Levels of the smeared Cornell potential for bottomonium, bounded by its classical partition function

In the continuum in three dimensions, H = −0.2∇² + V(r), in GeV and GeV⁻¹, for two quarks of mass 5, with V(r) = −0.6 erf(0.5r)/r + 0.18r. Bound the lowest level E for ℓ = 0, 1, 2, 3, 4, 6 and 9, from integrals of the Boltzmann factor e^(−tV). Errors, in brackets, are relative to the kinetic energy.

Bounds are rounded outwards (lower ones down, upper ones up). Errors come from the printed numbers, unless stated otherwise.

Dividing out r^ℓ makes each of these levels a ground state in D = 3 + 2ℓ dimensions. There the classical partition function is Z = cJ/(0.2t)^(D/2), with J = ∫r^(D−1) e^(−tV) dr and c = 2^(1−D)/Γ(D/2). Golden–Thompson gives e^(−tE) ≤ Z for every t (Symanzik's bound). One can instead bound the kinetic energy by the density's entropy (log-Sobolev), and then use Gibbs' variational principle. That raises the bound to E ≥ (D ln(e/2) − ln Z)/t, which is exact for an oscillator. For comparison, Hardy's inequality gives E ≥ min[V + 0.05(D − 2)²/r²]. From above, ψ = e^(−tV/2) has the energy ⟨V⟩ + 0.05t²⟨V′²⟩, where V′ = 0.18 + 0.6 erf(0.5r)/r² − 0.6e^(−0.25r²)/(√π r). Integrals are enclosed in interval arithmetic, and errors are measured from the middle of a validated node count's interval.

For ℓ = 0, D = 3, c = 1/(2√π) and 0.15632 < E < 0.15633, with a kinetic energy near 0.175.
- Hardy's inequality gives the minimum of V + 0.05/r², at r ≈ 0.77, so E ≥ −0.1 (146%).
- Symanzik, at t = 11: J ≈ 6.316 and ln Z ≈ −0.605, so E ≥ 0.055 (58%).
- Log-Sobolev, at t = 8.8: J ≈ 5.56385, so tE is at least about 0.92056 + 0.39719, and E ≥ 0.1497 (3.8%). Numerically, Gibbs' step causes 81% of the unrounded error.
- The trial state, at t = 8.4: ⟨V⟩ ≈ −0.0047 and ⟨V′²⟩ ≈ 0.0532833, so E ≤ 0.184 (16%).

The log-Sobolev bound in the other sectors:
ℓ | c | t | J | ln Z | lower
1 | 1/(12√π) | 10 | 12.8177 | −2.23931 | 0.3773 (3.3%)
2 | 1/(120√π) | 11.4 | 46.6195 | −4.40245 | 0.5745 (3.0%)
3 | 1/(1680√π) | 12.5 | 244.810 | −6.62174 | 0.7506 (2.7%)
4 | 1/(30240√π) | 13.5 | 1686.37 | −8.92184 | 0.9109 (2.4%)
6 | 1/(17297280√π) | 15.4 | 139887 | −13.82681 | 1.1967 (1.8%)
9 | 1/(670442572800√π) | 18 | 2.90235×10⁸ | −21.76717 | 1.5672 (1.2%)

The other two lower bounds, the trial state's upper bound, and the true level with its uncertified kinetic energy:
ℓ | Hardy | Symanzik | trial state | E between | ⟨T⟩
1 | 0.184 (80%) | 0.239 (58%) | 0.417 (13%) | 0.38559 and 0.38560 | 0.251
2 | 0.414 (54%) | 0.402 (58%) | 0.619 (11%) | 0.58381 and 0.58382 | 0.313
3 | 0.612 (41%) | 0.548 (58%) | 0.797 (10%) | 0.76037 and 0.76038 | 0.364
4 | 0.787 (33%) | 0.682 (58%) | 0.957 (8.9%) | 0.92055 and 0.92056 | 0.409
6 | 1.091 (23%) | 0.922 (58%) | 1.239 (6.9%) | 1.20530 and 1.20531 | 0.488
9 | 1.476 (17%) | 1.234 (57%) | 1.601 (4.5%) | 1.57421 and 1.57422 | 0.593

Hardy beats Symanzik for ℓ = 2, 3, 4, 6 and 9, but never beats log-Sobolev here.